The transverse-field Ising model on a 12-site fragment of the triangular lattice, at Γ = 0.5

With Pauli matrices on 12 sites, H = C − Γ Σ Xᵢ and C = Σ J ZᵢZⱼ over 19 bonds:
J = −1 on 1–2, 1–5, 2–5, 2–6, 3–4, 3–7, 3–8, 4–8, 5–6, 5–9, 5–10, 6–7, 6–10, 7–8, 7–11, 8–11, 8–12, 9–10, 11–12
Bound the lowest energy E₀.

Bounds are rounded outwards (lower ones down, upper ones up), and the values g(b) are rounded down before they are summed. Errors come from the printed bounds.

C is least, −19, in 2 configurations, such as all up. So −19 − 12×0.5 = −25 ≤ E₀ ≤ −19. Give each site half of its bonds' energy, of size at most ½Σ|J|. Xᵢ anticommutes with that, so E₀ ≥ −4×√(0.5² + 1²) − 4×√(0.5² + 1.5²) − 2×√(0.5² + 2²) − 2×√(0.5² + 2.5²) ≥ −20.019.

No off-diagonal element is positive, so E₀ ≥ min Hψ/ψ over configurations, for any ψ > 0 (Barta). Take ψ = r^(C/2) with r = 0.563. If flipping site i raises C by 2bᵢ, then Hψ/ψ = Σ g(bᵢ) with g(b) = −b/2 − 0.5×0.563ᵇ, which is at least −2.529 at b = 5, −2.051 at 4, −1.59 at 3, −1.159 at 2, −0.782 at 1, −0.5 at 0, −0.389 at −1, −0.578 at −2, −1.302 at −3, −2.977 at −4, −6.34 at −5. The worst configuration at each value of C:
C | configurations | down spins of the worst | Hψ/ψ
−19 | 2 | {} | 2g(5) + 2g(4) + 4g(3) + 4g(2) ≥ −20.156
−17 | 2 | {1,2,5,6,9,10} | 2g(5) + 4g(3) + 6g(2) ≥ −18.372
−15 | 8 | {1} | g(5) + 2g(4) + 4g(3) + 3g(2) + g(1) + g(−2) ≥ −17.828
−13 | 28 | {2} | g(5) + g(4) + 4g(3) + 4g(2) + g(0) + g(−3) ≥ −17.378
−11 | 48 | {6} | g(5) + 3g(3) + 5g(2) + 2g(1) + g(−4) ≥ −17.635
−9 | 108 | {5} | g(5) + g(4) + 2g(3) + 3g(2) + 2g(1) + 2g(0) + g(−5) ≥ −20.141
−7 | 202 | {1,2,6,9,10} | g(5) + 2g(3) + 3g(2) + 2g(1) + 3g(0) + g(−5) ≥ −18.59
−5 | 306 | {4,5} | g(4) + 2g(3) + 2g(2) + 3g(1) + 2g(0) + g(−2) + g(−5) ≥ −17.813
−3 | 498 | {3,5} | 2g(3) + 3g(2) + 2g(1) + 3g(0) + g(−3) + g(−5) ≥ −17.363
−1 | 682 | {5,7} | g(3) + 2g(2) + 4g(1) + 3g(0) + g(−4) + g(−5) ≥ −17.853
1 | 748 | {5,8} | 2g(2) + 4g(1) + 4g(0) + 2g(−5) ≥ −20.126
3 | 720 | {1,2,6,8,9,10} | 4g(1) + 6g(0) + 2g(−5) ≥ −18.808
5 | 508 | {1,5,6,8,9} | 3g(1) + 5g(0) + g(−2) + 2g(−3) + g(−5) ≥ −14.368
7 | 200 | {1,6,8,9} | 2g(1) + 3g(0) + 3g(−1) + 2g(−2) + g(−4) + g(−5) ≥ −14.704
9 | 34 | {1,3,6,9,11} | g(1) + 2g(0) + 3g(−1) + 3g(−2) + 2g(−3) + g(−4) ≥ −10.264
11 | 2 | {1,3,6,8,9,11} | 6g(−1) + 4g(−2) + 2g(−4) ≥ −10.6
So Barta's bound is E₀ ≥ −20.156.

The eigenvector certifies −19.52867 ≤ E₀ ≤ −19.52866. It has mean X ≈ 0.18, and weight ≈ 0.90 on the 2 minima of C. Optimized Barta and Rayleigh bounds, with sizes counted after symmetry, and errors from that upper end relative to the 0.52866 that it gains below −19:
  log ψ ∝ C (1 parameter): −20.148 (117%) and −19.180 (66%)
  a weight per bond (6 parameters): −19.670 (27%) and −19.415 (21%)
  + ZᵢZⱼ at distance 2 (12 parameters, 0.1 s): −19.557 (5.4%) and −19.474 (10%)
  + all ZᵢZⱼ (19 parameters, 0.1 s): −19.550 (4.0%) and −19.518 (2.0%)
  + any function of each bᵢ (25 parameters, 0.5 s): −19.52935 (0.13%) and −19.5262 (0.47%)
Minimizing ⟨H⟩ subject only to ⟨O†O⟩ ≥ 0 needs no enumeration. It gives −19.613 (16%; 61 moments) with O spanned by 1 and single Paulis, −19.613 (16%; 127 moments) with bond ZZ too and −19.52928 (0.12%; 762 moments, 1 s) with all bond strings.

The two simple lower bounds at other fields, each retuned:
Γ | anticommutation ≥ | r | Barta ≥ | E₀ ≤
0.25 | −19.27 | 0.485 | −19.40 | −19.13
1 | −22.73 | 0.66 | −22.53 | −21.10
3 | −41.09 | 0.837 | −39.86 | −38.07
10 | −121.66 | 0.9498 | −121.10 | −120.50